Ground-state bootstrap of two coupled Kerr oscillators with two-photon driving

Bosonic modes a and b have, with no cut-off on the number of quanta,
  H = a†²a² + 2a†a − 0.25(a†² + a²) + 2b†²b² + b†b + 2(a†b† + ab) + (a†b + b†a).
Bound its lowest eigenvalue E₀ on both sides.

Bounds, including derived ones, are rounded outwards (lower ones down, upper ones up). Widths and growth factors come from the printed numbers, and keep two significant digits.

Means are taken in a ground state, averaged over (a, b) → (−a, −b) and complex conjugation, so they are real. The equations of motion are
  [a, H] = 2a†a² − 0.5a† + 2a + 2b† + b
  [b, H] = 4b†b² + 2a† + a + b
Stationarity, ⟨[O, H]⟩ = 0, gives
  O = a²: 4⟨a†a³⟩ + 6⟨a²⟩ − ⟨a†a⟩ + 2⟨ab⟩ + 4⟨b†a⟩ − 0.5 = 0
  O = a†b: −2⟨a†b†a²⟩ + 4⟨b†²ab⟩ + 2⟨a²⟩ + ⟨a†a⟩ + 0.5⟨ab⟩ − ⟨b†a⟩ − 2⟨b²⟩ − ⟨b†b⟩ = 0
  O = ab: 2⟨a†a²b⟩ + 4⟨b†ab²⟩ + ⟨a²⟩ + 2⟨a†a⟩ + 3⟨ab⟩ − 0.5⟨b†a⟩ + ⟨b²⟩ + 2⟨b†b⟩ + 2 = 0
  O = b²: 8⟨b†b³⟩ + 2⟨ab⟩ + 4⟨b†a⟩ + 6⟨b²⟩ = 0
No operator lowers the ground energy, so ⟨O†[H, O]⟩ ≥ 0:
  O = a: −2⟨a†²a²⟩ + 0.5⟨a²⟩ − 2⟨a†a⟩ − 2⟨ab⟩ − ⟨b†a⟩ ≥ 0
  O = a†: 2⟨a†²a²⟩ − 0.5⟨a²⟩ + 6⟨a†a⟩ + 2⟨ab⟩ + ⟨b†a⟩ + 2 ≥ 0
  O = b: −4⟨b†²b²⟩ − 2⟨ab⟩ − ⟨b†a⟩ − ⟨b†b⟩ ≥ 0
  O = b†: 4⟨b†²b²⟩ + 2⟨ab⟩ + ⟨b†a⟩ + 9⟨b†b⟩ + 1 ≥ 0
  O = a†a: ⟨a²⟩ − 2⟨ab⟩ − ⟨b†a⟩ ≥ 0
  O = a†b: 2⟨a†²b†a²b⟩ − 4⟨a†b†²ab²⟩ − 2⟨a†a²b⟩ − ⟨a†b†a²⟩ − 0.5⟨b†a²b⟩ + 5⟨a†b†ab⟩ + 2⟨b†ab²⟩ + ⟨b†²ab⟩ − 4⟨b†²b²⟩ − 4⟨ab⟩ − ⟨b†a⟩ + ⟨b†b⟩ ≥ 0

For a short certificate, H equals −2.12 + Σ v†Gv, where the positive pivots of G's Gaussian elimination show that it is a sum of squares:
  v = (b², ab, a², b†b, a†b, a†a, 1), G = [1.278, 0.271, 0, 0, 0.202, 0, −0.281; 0.271, 1.34, −0.323, −0.202, −0.02, 0, 1.46; 0, −0.323, 0.155, 0.02, 0, 0, −0.416; 0, −0.202, 0.02, 0.722, −0.271, −0.752, −0.2995; 0.202, −0.02, 0, −0.271, 0.164, 0.323, −0.0801; 0, 0, 0, −0.752, 0.323, 0.845, 0.08055; −0.281, 1.46, −0.416, −0.2995, −0.0801, 0.08055, 1.9101], pivots ≈ 1.3, 1.3, 0.074, 0.68, 0.0035, 0.0060, 0.024
    v†Gv = a†²a² + 2b†²b² − 0.416(a†² + a²) + 1.0061a†a + 1.46(a†b† + ab) + 0.2429(a†b + b†a) − 0.281(b†² + b²) + 0.287b†b + 1.9101
  v = (b, a, b†, a†), G = [0.546, 0.691, 0.281, 0.144; 0.691, 0.951, 0.396, 0.166; 0.281, 0.396, 0.167, 0.0661; 0.144, 0.166, 0.0661, 0.0429], pivots ≈ 0.55, 0.076, 0.0011, 0.0012
    v†Gv = 0.166(a†² + a²) + 0.9939a†a + 0.54(a†b† + ab) + 0.7571(a†b + b†a) + 0.281(b†² + b²) + 0.713b†b + 0.2099
So E₀ ≥ −2.12.

By themselves, squares O†O with O above degree 2 add nothing, since their leading terms can't cancel. They count in the rows that impose both ⟨O†O⟩ ≥ 0 and ⟨O†[H, O]⟩ ≥ 0. The table has the least and greatest ⟨H⟩ that the constraints allow, for all O up to a degree, from exactly checked semidefinite duals. The width between them is relative to 0.823, the best upper bound's gain over the best coherent state, whose energy is about −1.035.

constraints | free moments | lower | upper | width | seconds
squares only | 25 | −1.952 | none | — | 0.04
both, degree 2 | 35 | −1.937 | −1.186 | 0.91 | 0.09
both, degree 3 | 76 | −1.8589 | −1.724 | 0.16 | 0.7
both, degree 4 | 138 | −1.857673568 | −1.85755 | 1.5×10⁻⁴ | 7
both, degree 5 | 225 | −1.857673561 | −1.857673560 | 1.2×10⁻⁹ | 51

A trial state with 30 oscillator states a mode gives E₀ ≤ −1.857673560. With constraints left out at degree 4, and a looser tolerance that alone can cost up to 9×10⁻⁹, each bound's distance from the opposite end of the best interval, [−1.857673561, −1.857673560], grows by the factor in brackets:

restriction | lower | upper
O above degree 2 only annihilates | −1.8656 (×9.9×10⁵) | −1.606 (×2000)
O above degree 2 has at most one creation operator | −1.857714 (×5100) | −1.797 (×490)
no O above degree 2 mixes modes | −1.8632 (×6.9×10⁵) | −1.616 (×2000)
⟨O†[H, O]⟩ ≥ 0 only to degree 3, stationarity kept | −1.857673587 (×3.4) | −1.85754 (×1.1)
⟨O†O⟩ only to degree 3 | −1.8576774 (×480) | −1.764 (×760)

With ⟨H⟩ at most the trial state's energy, the constraints bound other means, beside uncertified values.

mean of | certified at degree 4 | an optimum with squares only
a†a | [0.65626, 0.65627] | 0.60
b†b | [0.58488, 0.58489] | 0.61
a†²a² | [0.38063, 0.38064] | 0.50
a†² + a² | [1.06463, 1.06464] | 1.20
a†b + b†a | [−0.89777, −0.89776] | −0.89
a†b† + ab | [−1.71552, −1.71551] | −1.77
a†b†ab | [0.74147, 0.74148] | 0.80

The best coherent state, rounded to a = −0.8 and b = 0.7, gives E₀ ≤ −1.020. On the Fock states |0, 0⟩, |0, 2⟩, |1, 1⟩, |2, 0⟩, |2, 2⟩,
  H = [0, 0, 2, −0.25√2, 0; 0, 6, √2, 0, −0.25√2; 2, √2, 3, √2, 4; −0.25√2, 0, √2, 6, 0; 0, −0.25√2, 4, 0, 12],
and the vector (1, 0.15, −0.74, 0.19, 0.22) gives E₀ ≤ −1.54. The ratio ⟨a†²a²⟩/⟨a†a⟩² is in [0.8837, 0.8839], so the number distribution is narrower than Poisson's. The covariance of a†a and b†b is positive, in [0.35762, 0.35765].